Choosing N-representability conditions beyond P, Q and G: 7 electrons in 6 orbitals of MnH₂F₂²⁻

MnH₂F₂²⁻, tetrahedral at the metal. Its heavy atoms lie in the xz plane. We keep 7 electrons in 6 localized ROHF/def2-SVP orbitals of the doublet, and freeze the other 40. Filled in the mean field: 1 = p(F5), 2 = dxy(Mn), 3 = dz²(Mn). Half filled: 4 = dxz(Mn). Empty: 5 = dx²−y²(Mn), 6 = dyz(Mn).

H = Σ h_pq E_pq + ½ Σ (pq|rs)(E_pq E_rs − δ_qr E_ps), where E_pq = a_p†a_q + b_p†b_q, and a and b annihilate up and down electrons. Our bounds are for this finite model, defined by these rounded integrals, with h_pq = h_qp, (pq|rs) = (qp|rs) = (rs|pq) and all others zero. All energies are in millihartree.
h11 = −2322, h22 = −3676, h33 = −3647, h44 = −3640, h55 = −3535, h66 = −3565, h13 = −3, h14 = 29, h15 = −73, h26 = −12, h34 = −6, h35 = 15, h45 = −13
(11|11) = 849, (11|22) = 270, (11|33) = 267, (11|44) = 276, (11|55) = 285, (11|66) = 267, (22|22) = 848, (22|33) = 770, (22|44) = 779, (22|55) = 781, (22|66) = 769, (33|33) = 836, (33|44) = 782, (33|55) = 740, (33|66) = 789, (44|44) = 841, (44|55) = 763, (44|66) = 765, (55|55) = 790, (55|66) = 735, (66|66) = 818
(13|13) = 1, (14|14) = 2, (15|15) = 6, (23|23) = 36, (24|24) = 33, (25|25) = 19, (26|26) = 32, (34|34) = 28, (35|35) = 35, (36|36) = 19, (45|45) = 27, (46|46) = 31, (56|56) = 33
(11|13) = −4, (11|14) = 20, (11|15) = −41, (11|26) = 6, (11|34) = 3, (11|35) = −5, (11|45) = 6, (22|13) = 8, (22|14) = −10, (22|15) = 25, (22|35) = 8, (33|13) = 9, (33|14) = −10, (33|15) = 23, (33|35) = −2, (44|13) = 8, (44|14) = −11, (44|15) = 23, (44|35) = −20, (55|13) = 7, (55|14) = −10, (55|15) = 24, (55|35) = −3, (66|13) = 9, (66|14) = −9, (66|15) = 22, (66|35) = 7
(12|24) = −1, (12|25) = 1, (13|34) = −1, (13|35) = 2, (14|15) = −1, (14|26) = 1, (14|34) = 1, (14|45) = 2, (15|35) = 1, (15|45) = −1, (16|24) = −1, (16|56) = 1, (23|25) = −5, (23|46) = −16, (24|36) = 4, (24|56) = −15, (25|46) = 5, (26|34) = 12, (26|45) = 11, (34|45) = 10, (36|56) = −4

How cheaply can we bound the energy E of the lowest doublet to within 2? The variational 2-RDM (two-electron reduced density matrix) lower bound, or bootstrap, is a semidefinite program. Its unknowns are the one- and two-body moments (expectation values), and it minimizes ⟨H⟩ under conditions that the true state meets. The moments that it finds, the minimizer, need not be those of any state. They can be taken real, and averaged over spin rotations and the changes of orbitals' signs that leave H unchanged. For an open shell, averaging over rotations makes the program smaller but the bound weaker. We start with the sum rules ⟨N⟩ = 7, ⟨E_pq N⟩ = 7⟨E_pq⟩ and ⟨S²⟩ = ¾, and with ⟨O†O⟩ ≥ 0 for every O that removes two electrons (the P condition), adds two (Q) or moves one (G). At each step we try further conditions, going on to larger ones, up to a limit, if none gains much. We shortlist them by their results, and from that list keep the cheapest that meets the target, or else the cheapest that gains at least two thirds as much as the best.

For orbital 1, say, α1 = a1†a1, β1 = b1†b1, α1′ = 1 − α1, n1 = E11, m1 = 2 − n1, q1 = n1 − 1, S1 is its spin, and z1, s1 and d1 project on zero, single and double occupation. A configuration lists the number of electrons in each orbital. The upper bound comes from a trial state, here the lowest doublet eigenvector, at −11645.34. Its main configurations, with their weights rounded down, are 222100 93.9%, 221110 1.2%, 220120 1.1%, 220102 1.0%, 202120 0.83%, 202102 0.71%. Numbers are computed in floating point unless they are called proved. Proved bounds are rounded outwards. Unproved energies and gains can be off by 1 in their last digit, as we round them so that they add up. Working uses the printed numbers, an expectation value given without working uses the unrounded moments, and a 0 may be a small number rounded.

Step 1. P, Q and G give −11664.88, which leaves a gap of 19.54. We show a few of the moments, rounded, in units of 10⁻³. We mostly pick ones that differ a lot from the trial state's, or that a test below depends on.
moment | meaning | trial state | minimizer
m2 | holes in dxy(Mn) | 45 | 264
n6 | electrons in dyz(Mn) | 49 | 275
m2n5 | holes in dxy(Mn) times electrons in dx²−y²(Mn) | 48 | 489
m3n6 | holes in dz²(Mn) times electrons in dyz(Mn) | 59 | 499
q4n5 | excess electrons in dxz(Mn) times electrons in dx²−y²(Mn) | −3 | −61
E42² | a pair from dxy(Mn) to dxz(Mn) | 0 | −121
E53² | a pair from dz²(Mn) to dx²−y²(Mn) | −213 | −521
Against the trial state, the minimizer changes the terms of H that move no electrons by +21.1. Among the others, it saves most on moving a pair from dz²(Mn) to dx²−y²(Mn) (−10.8), then a pair from dxy(Mn) to dyz(Mn) (−5.8), then an electron from dz²(Mn) to dx²−y²(Mn) (−5.0).

Erdahl's T1 condition is ⟨O†O + OO†⟩ ≥ 0 for any sum O of products of three annihilators. The three-body terms cancel. T2 is like T1, but for products of a creator followed by two annihilators. The negative eigenvalues of the whole T1 matrix, over spin orbitals, add up to −1779 in those units, with most weight on products of the orbitals 346 (10%), 245 (9%), 255 (7%) and 336 (7%). Those of T2 add up to −7931, led by 5†36 (7%), 3†25 (7%), 6†25 (5%) and 2†36 (5%).

To find the numbered tests, we scan thousands of simple inequalities at the minimizer, and pick a few that it breaks, favouring short ones with a large estimated gain.

(1) This tests the amplitude for moving a pair from dz²(Mn) to dx²−y²(Mn) with the T1 operators u = a3b3a6 and v = a5b5a6, writing (u,v) for ⟨u†v + vu†⟩.
(u,u) = ⟨α3β3α6 + α3′β3′α6′⟩ = ⟨½ n6 + z3 − ½ m3n6⟩ = ½(275) + 117 − ½(499) = 5
(v,v) = ⟨α5β5α6 + α5′β5′α6′⟩ = ⟨1 − n5 − ½ n6 + d5 + ½ n5n6⟩ = 1000 − 257 − ½(275) + 115 + ½(459) = 950
(u,v) = ⟨a5†b5†b3a3⟩ = ⟨½ E53²⟩ = ½(−521) = −260.5
For O = 4u + v, (O,O) = 16(5) + 950 + 8(−260.5) = −1054, which is impossible. The trial state gives 405.

(2) An odd number of electrons in p(F5) and dxz(Mn) leaves a net spin. With Y = m1 + 2 m2 − q4 − 2 n5 and T = S1 + S4, Y + 2Tz is odd, so its square is at least 1, and averaging over rotations gives 3Y² + 4T² ≥ 3.
⟨Y²⟩ = ⟨1 + m1 + 4 m2 + 4 n5 + 2 z1 + 8 z2 − s4 + 8 d5 + 4 m1m2 − 2 m1q4 − 4 m1n5 − 4 m2q4 − 8 m2n5 + 4 q4n5⟩ = 1000 + 1 + 4(264) + 4(257) + 2(0) + 8(127) − 884 + 8(115) + 4(2) − 2(0) − 4(1) − 4(−7) − 8(489) + 4(−61) = 13
⟨T²⟩ = ⟨¾ s1 + ¾ s4 + 2 S1·S4⟩ = ¾(1) + ¾(884) + 2(0) ≈ 664
⟨3Y² + 4T² − 3⟩ = 3(13) + 4(664) − 3000 = −305, which is impossible. The trial state gives 1050. Mixing in 305/1355 ≈ 23% of the trial state would repair it, so alone it can close at most that much of the gap.

(3) An orbital that is empty or doubly occupied acts as a spin ½ (Anderson's pseudospin), which adding a pair flips. W = ¼[(n2 − 1)(n4 − 1) − (E24² + E42²)] is a product of the pseudospins of dxy(Mn) and dxz(Mn). It is ¼ or −¾ if neither is singly occupied, and otherwise 0. So W ≤ ¼(1 − s4).
⟨¼(1 − s4) − W⟩ = ⟨¼ − ¼ q4 − ¼ s4 + ¼ m2q4 + ½ E42²⟩ = 250 − ¼(−13) − ¼(884) + ¼(−7) + ½(−121) = −30, which is impossible. The trial state gives 1.8.

Braces limit O to some orbitals. Three sets in braces give the orbitals for each of O's three factors. Doublet or quartet limits O to that spin. We can ask that a few orbitals have a positive reduced density matrix, with only the electron numbers and spins that the other orbitals can complete. Its higher moments are new unknowns, shared with any other condition on those orbitals.
A condition's cost is its number of Lagrange multipliers: one for an equation or inequality, and r(r + 1)/2 for each spin block with r rows, which makes 2034 for P, Q and G. Its least eigenvalue is that of its matrix at the current minimizer, in the moments' units, with a row for each distinct product of operators. Its gain is the rise in the bound when we add it and solve again. A density matrix has a row for each allowed state. Higher moments are chosen to make the least eigenvalue as large as possible, even where kept conditions share them.
To search for good orbitals for a type of condition, we estimate the gains of many choices, solve with up to three of the most promising, and list the best. Other candidates may just take the orbitals of a numbered test. In all we solve with 14 conditions, and list 9.
condition | cost | least eigenvalue | gain
(2) alone | 1 | – | 0.52
(1) with any coefficients | 3 | −62 | 1.11
density matrix of {2,4} | 15 | −15 | 0.30
T1 on {3,5,6} | 37 | −64 | 1.86
quartet T2 on {3,5}†{2,5,6}{3,5,6} | 78 | −76 | 2.01
density matrix of {2,3,5} | 104 | −7.6 | 4.82
T2 on {2,3,5}†{2}{2,3,5} | 141 | −80 | 1.90
density matrices of {2,3,4}, {2,3,5} and {3,5,6} | 312 | −8.3 | 6.49
T1 on {2,4,6}{2,4,6}{3,4,5} | 328 | −102 | 9.58
We keep the density matrices of {2,3,4}, {2,3,5} and {3,5,6}, and the gap falls to 13.05.

Step 2.
moment | meaning | trial state | minimizer
m2 | holes in dxy(Mn) | 45 | 250
n6 | electrons in dyz(Mn) | 49 | 278
m2n5 | holes in dxy(Mn) times electrons in dx²−y²(Mn) | 48 | 336
E53 | an electron from dz²(Mn) to dx²−y²(Mn) | 18 | 10
E53q4 | an electron from dz²(Mn) to dx²−y²(Mn), times excess electrons in dxz(Mn) | 0 | 131

The negative eigenvalues of T1 add up to −937, led by 236 (10%), 256 (10%), 245 (9%) and 346 (9%). Those of T2 add up to −3625, led by 2†36 (4%), 6†25 (4%), 2†26 (4%) and 4†26 (4%).

(4) This tests the amplitude for moving an electron from dz²(Mn) to dx²−y²(Mn) with the T1 operators u = a2b2a5, v = a3a4b4 and w = a4b4a5.
(u,u) = ⟨α2β2α5 + α2′β2′α5′⟩ = ⟨½ n5 + z2 − ½ m2n5⟩ = ½(211) + 95 − ½(336) = 32.5
(v,v) = ⟨α3α4β4 + α3′α4′β4′⟩ = ⟨½ + ½ q4 − ½ s4 − ½ m3q4⟩ = 500 + ½(−5) − ½(836) − ½(43) = 58
(w,w) = ⟨α4β4α5 + α4′β4′α5′⟩ = ⟨½ − ½ q4 − ½ s4 + ½ q4n5⟩ = 500 − ½(−5) − ½(836) + ½(−43) = 63
(u,v) = 0
(u,w) = ⟨a4†b4†b2a2⟩ = ⟨½ E42²⟩ = ½(−84) = −42
(v,w) = ⟨−a5†a3 + a5†a3α4 + a5†a3β4⟩ = ⟨½ E53q4⟩ = ½(131) = 65.5
For O = u − v + w, (O,O) = 32.5 + 58 + 63 − 2(0) + 2(−42) − 2(65.5) = −61.5, which is impossible. The trial state gives 28.6.

T2′ extends T2 by letting each of its two squares add its own single annihilators, on any of the same orbitals, to O.
We solve with 18 conditions, and list 9.
condition | cost | least eigenvalue | gain
T1 on {2,4}{2,4}{3,5,6} | 84 | −48 | 2.09
T1 on {2,4}{4,5}{2,3,4} | 101 | −22 | 0.43
density matrix of {3,4,5} | 104 | −2.1 | 0.62
quartet T1 | 210 | −26 | 1.30
quartet T2 on {2,3,5,6}†{2,5,6}{4,5,6} | 300 | −38 | 0.68
density matrices of {1,3,5}, {2,4,6} and {3,4,5} | 312 | −2.1 | 0.63
T2′ on {2,6}†{2,6}{3,4,5} | 673 | −67 | 1.32
density matrix of {2,3,4,6} | 846 | −2.6 | 4.49
T1 on {2,3,4,5,6} | 875 | −76 | 8.96
We keep T1 on {2,3,4,5,6}, and the gap falls to 4.09.

Step 3. The unit is now 10⁻⁴.
moment | meaning | trial state | minimizer
m2 | holes in dxy(Mn) | 446 | 1152
n6 | electrons in dyz(Mn) | 493 | 1293
s4 | dxz(Mn) singly occupied | 9928 | 9333
E53 | an electron from dz²(Mn) to dx²−y²(Mn) | 183 | 185
E62² | a pair from dxy(Mn) to dyz(Mn) | −1814 | −2708

The negative eigenvalues of T1 add up to −32, led by 255 (9%), 236 (9%), 245 (8%) and 336 (7%). Those of T2 add up to −2604, led by 6†25 (8%), 2†36 (6%), 3†25 (5%) and 5†45 (5%).

We solve with 10 conditions, and list 8.
condition | cost | least eigenvalue | gain
quartet T1 | 210 | −0.83 | 0.00
density matrices of {1,2,3}, {1,3,4}, {1,3,5} and {2,5,6} | 416 | −4.5 | 0.31
quartet T2 on {2,3,5,6}†{2,4,5,6}{3,4,5,6} | 820 | −84 | 0.40
density matrix of {2,3,4,6} | 846 | −3.3 | 0.78
T1 on {1,2,3,4,5} | 875 | 4.3 | 0.00
density matrices of {2,3,4,5} and {2,4,5,6} | 1692 | −4.3 | 2.13
quartet T2 on {2,3,5,6}†{1,3,4,5,6}{2,3,4,5,6} | 1830 | −84 | 0.40
all of T1 | 2695 | −3.0 | 0.04
The last addition has cut the gain of quartet T1 from 1.30 to 0.00. We keep the density matrices of {2,3,4,5} and {2,4,5,6}, and the gap falls to 1.96.

These three additions cost 2879, and meet the target. Leaving out each addition in turn would lose 0.00, 3.39 and 2.13. So the density matrices of {2,3,4}, {2,3,5} and {3,5,6}, the costliest that the target can spare, could now be dropped, which would save 312 and leave a gap of 1.96. For comparison, P, Q and G would leave 4.27 with all of T1 at a cost of 2695, or 1.59 with all of T2′ at a cost of 30201.

For the member of the multiplet with Sz = S, which S₊ annihilates, instead of the average over rotations, P, Q and G alone would cost 5772 and leave an energy gap of 13.18.

For the conditions that we kept, the Lagrange multipliers write H as a constant plus terms with nonnegative expectation values (a sum-of-squares certificate, too long to print). Rounding them and the trial state, checking in exact arithmetic and rounding the result outwards proves −11647.30 ≤ E ≤ −11645.33.
Evaluating the certificate in the trial state shows where the remaining gap is, rounded so as to add up: 0.07 in P, 0.10 in Q, 0.42 in G, 1.02 in T1 on {2,3,4,5,6} and 0.35 in the density matrices of {2,3,4,5} and {2,4,5,6}. The other condition has under 0.01.